A contact force in a linear-plus-quartic potential

(a) A particle on the line has H = −d²/dx² + (1/2)δ(x) + V with V = x⁴/2 + 2|x| (ħ²/2m = 1). Enclose its lowest energy E₀.
(b) As in (a), with H = −d²/dx² + δ(x) + V.
(c) As in (a), with H = −d²/dx² + 2δ(x) + V.

Bounds are rounded outwards (lower ones down, upper ones up). Gaps and percentages come from the rounded numbers as printed.

(a) The ground state is even, so work on x > 0. The energy is ∫(ψ′² + Vψ²) + (1/4)ψ(0)². Completing the square with any W gives ∫((ψ′ + Wψ)² + Uψ²), with U = V + W′ − W², plus a boundary term. The boundary term is (W(0) + 1/4)ψ(0)², so W(0) = −1/4 gives E₀ ≥ inf U.

With W = ax − 1/4, inf U is largest near a = 1.74. For W = 7x/4 − 1/4, U = x⁴/2 + 2x + 7/4 − (49x²/16 − 7x/8 + 1/16), and
  U − 19/12 = x⁴/2 − 49x²/16 + 23x/8 + 5/48 = x(x − 29/20)²(x/2 + 29/20) + (73/800)(x − 1)² + 71x/8000 + 31/2400 ≥ 0
so E₀ ≥ 19/12 > 1.583.

With W = −1/4 + ax + bx², inf U is largest near a = 1.99 and b = −0.513. For W = −1/4 + 2x − x²/2, U = x⁴/2 + 2x + 2 − x − (x⁴/4 − 2x³ + 17x²/4 − x + 1/16), and
  U − 19/10 = x⁴/4 + 2x³ − 17x²/4 + 2x + 3/80 = x(x − 11/12)²(x/4 + 59/24) + (3/64)(x − 3/4)² + x/216 + 57/5120 ≥ 0
so E₀ ≥ 19/10 = 1.9.

Upper bound. In this form of the energy a trial state needs no condition at 0. Take ψ = (1 + 3x)φ with φ = e^(−2x), so that ψ′/φ = 1 − 6x. Averaging over the normalized φ², ⟨xⁿ⁺¹⟩/⟨xⁿ⟩ = (n + 1)/4, so ⟨x⟩ = 1/4, ⟨x²⟩ = 1/8, ⟨x³⟩ = 3/32, ⟨x⁴⟩ = 3/32, ⟨x⁵⟩ = 15/128 and ⟨x⁶⟩ = 45/256. Then
  norm = ⟨9x² + 6x + 1⟩ = 9/8 + 3/2 + 1 = 29/8
  kinetic = ⟨36x² − 12x + 1⟩ = 9/2 − 3 + 1 = 5/2
  potential = ⟨9x⁶/2 + 3x⁵ + x⁴/2 + 18x³ + 12x² + 2x⟩ = 405/512 + 45/128 + 3/64 + 27/16 + 3/2 + 1/2 = 2497/512
Also ψ(0)²/∫φ² = 4, so E₀ ≤ (5/2 + 2497/512 + 1)/(29/8) = 4289/1856 < 2.311.

Take ψ = (1 + 3x + 6x²)φ with φ = e^(−3x), so that ψ′/φ = 3x − 18x². Averaging over the normalized φ², ⟨xⁿ⁺¹⟩/⟨xⁿ⟩ = (n + 1)/6, so ⟨x⟩ = 1/6, ⟨x²⟩ = 1/18, ⟨x³⟩ = 1/36, ⟨x⁴⟩ = 1/54, ⟨x⁵⟩ = 5/324, ⟨x⁶⟩ = 5/324, ⟨x⁷⟩ = 35/1944 and ⟨x⁸⟩ = 35/1458. Then
  norm = ⟨36x⁴ + 36x³ + 21x² + 6x + 1⟩ = 2/3 + 1 + 7/6 + 1 + 1 = 29/6
  kinetic = ⟨324x⁴ − 108x³ + 9x²⟩ = 6 − 3 + 1/2 = 7/2
  potential = ⟨18x⁸ + 18x⁷ + 21x⁶/2 + 75x⁵ + 145x⁴/2 + 42x³ + 12x² + 2x⟩ = 35/81 + 35/108 + 35/216 + 125/108 + 145/108 + 7/6 + 2/3 + 1/3 = 3619/648
Also ψ(0)²/∫φ² = 6, so E₀ ≤ (7/2 + 3619/648 + 3/2)/(29/6) = 6859/3132 < 2.190.

So 1.900 ≤ E₀ ≤ 2.190, a gap of 13% of the zero-point energy. Numerically (uncertified) E₀ ≈ 2.1623. On the same scale the lower bounds 1.583 and 1.900 miss it by 27% and 12%, and the upper bounds 2.311 and 2.190 by 6.9% and 1.3%.

(b) The energy is ∫(ψ′² + Vψ²) + (1/2)ψ(0)². The boundary term is (W(0) + 1/2)ψ(0)², so W(0) = −1/2 gives E₀ ≥ inf U.

With W = ax − 1/2, inf U is largest near a = 1.93. For W = 11x/6 − 1/2, U = x⁴/2 + 2x + 11/6 − (121x²/36 − 11x/6 + 1/4), and
  U − 19/12 = x⁴/2 − 121x²/36 + 23x/6 = x(x − 3/2)²(x/2 + 3/2) + x²/72 + 11x/24 ≥ 0
so E₀ ≥ 19/12 > 1.58.

With W = −1/2 + ax + bx², inf U is largest near a = 2.36 and b = −0.707. For W = −1/2 + 7x/3 − 2x²/3, U = x⁴/2 + 2x + 7/3 − 4x/3 − (4x⁴/9 − 28x³/9 + 55x²/9 − 7x/3 + 1/4), and
  U − 25/12 = x⁴/18 + 28x³/9 − 55x²/9 + 3x = x(x − 1)²(x/18 + 23/8) + (25/72)x(x − 3/5)² ≥ 0
so E₀ ≥ 25/12 > 2.08.

Upper bound. Take ψ = (1 + 3x)φ with φ = e^(−2x), so that ψ′/φ = 1 − 6x. Averaging over the normalized φ², ⟨xⁿ⁺¹⟩/⟨xⁿ⟩ = (n + 1)/4, so ⟨x⟩ = 1/4, ⟨x²⟩ = 1/8, ⟨x³⟩ = 3/32, ⟨x⁴⟩ = 3/32, ⟨x⁵⟩ = 15/128 and ⟨x⁶⟩ = 45/256. Then
  norm = ⟨9x² + 6x + 1⟩ = 9/8 + 3/2 + 1 = 29/8
  kinetic = ⟨36x² − 12x + 1⟩ = 9/2 − 3 + 1 = 5/2
  potential = ⟨9x⁶/2 + 3x⁵ + x⁴/2 + 18x³ + 12x² + 2x⟩ = 405/512 + 45/128 + 3/64 + 27/16 + 3/2 + 1/2 = 2497/512
Also ψ(0)²/∫φ² = 4, so E₀ ≤ (5/2 + 2497/512 + 2)/(29/8) = 4801/1856 < 2.59.

Take ψ = (1 + 3x + 15x²/2)φ with φ = e^(−3x), so that ψ′/φ = 6x − 45x²/2. Averaging over the normalized φ², ⟨xⁿ⁺¹⟩/⟨xⁿ⟩ = (n + 1)/6, so ⟨x⟩ = 1/6, ⟨x²⟩ = 1/18, ⟨x³⟩ = 1/36, ⟨x⁴⟩ = 1/54, ⟨x⁵⟩ = 5/324, ⟨x⁶⟩ = 5/324, ⟨x⁷⟩ = 35/1944 and ⟨x⁸⟩ = 35/1458. Then
  norm = ⟨225x⁴/4 + 45x³ + 24x² + 6x + 1⟩ = 25/24 + 5/4 + 4/3 + 1 + 1 = 45/8
  kinetic = ⟨2025x⁴/4 − 270x³ + 36x²⟩ = 75/8 − 15/2 + 2 = 31/8
  potential = ⟨225x⁸/8 + 45x⁷/2 + 12x⁶ + 231x⁵/2 + 181x⁴/2 + 48x³ + 12x² + 2x⟩ = 875/1296 + 175/432 + 5/27 + 385/216 + 181/108 + 4/3 + 2/3 + 1/3 = 4573/648
Also ψ(0)²/∫φ² = 6, so E₀ ≤ (31/8 + 4573/648 + 3)/(45/8) = 9028/3645 < 2.48.

So 2.08 ≤ E₀ ≤ 2.48, a gap of 16% of the zero-point energy. Numerically (uncertified) E₀ ≈ 2.441. On the same scale the lower bounds 1.58 and 2.08 miss it by 35% and 15%, and the upper bounds 2.59 and 2.48 by 6.1% and 1.6%.

(c) The energy is ∫(ψ′² + Vψ²) + ψ(0)². The boundary term is (W(0) + 1)ψ(0)², so W(0) = −1 gives E₀ ≥ inf U.

With W = ax − 1, inf U is largest near a = 2.30. For W = 9x/4 − 1, U = x⁴/2 + 2x + 9/4 − (81x²/16 − 9x/2 + 1), and
  U − 5/4 = x⁴/2 − 81x²/16 + 13x/2 = (1/2)x²(x − 2)² + 2x(x − 113/64)² + 543x/2048 ≥ 0
so E₀ ≥ 5/4 = 1.25.

With W = −1 + ax + bx², inf U is largest near a = 3.06 and b = −0.707. For W = −1 + 3x − 2x²/3, U = x⁴/2 + 2x + 3 − 4x/3 − (4x⁴/9 − 4x³ + 31x²/3 − 6x + 1), and
  U − 2 = x⁴/18 + 4x³ − 31x²/3 + 20x/3 = x(x − 1)²(x/18 + 1/9) + 4x(x − 61/48)² + 55x/576 ≥ 0
so E₀ ≥ 2.

Upper bound. Take ψ = (1 + 4x)φ with φ = e^(−2x), so that ψ′/φ = 2 − 8x. Averaging over the normalized φ², ⟨xⁿ⁺¹⟩/⟨xⁿ⟩ = (n + 1)/4, so ⟨x⟩ = 1/4, ⟨x²⟩ = 1/8, ⟨x³⟩ = 3/32, ⟨x⁴⟩ = 3/32, ⟨x⁵⟩ = 15/128 and ⟨x⁶⟩ = 45/256. Then
  norm = ⟨16x² + 8x + 1⟩ = 2 + 2 + 1 = 5
  kinetic = ⟨64x² − 32x + 4⟩ = 8 − 8 + 4 = 4
  potential = ⟨8x⁶ + 4x⁵ + x⁴/2 + 32x³ + 16x² + 2x⟩ = 45/32 + 15/32 + 3/64 + 3 + 2 + 1/2 = 475/64
Also ψ(0)²/∫φ² = 4, so E₀ ≤ (4 + 475/64 + 4)/5 = 987/320 < 3.09.

So 2.00 ≤ E₀ ≤ 3.09, a gap of 38% of the zero-point energy. Numerically (uncertified) E₀ ≈ 2.882. On the same scale the lower bounds 1.25 and 2.00 miss it by 57% and 31%, and the upper by 7.2%.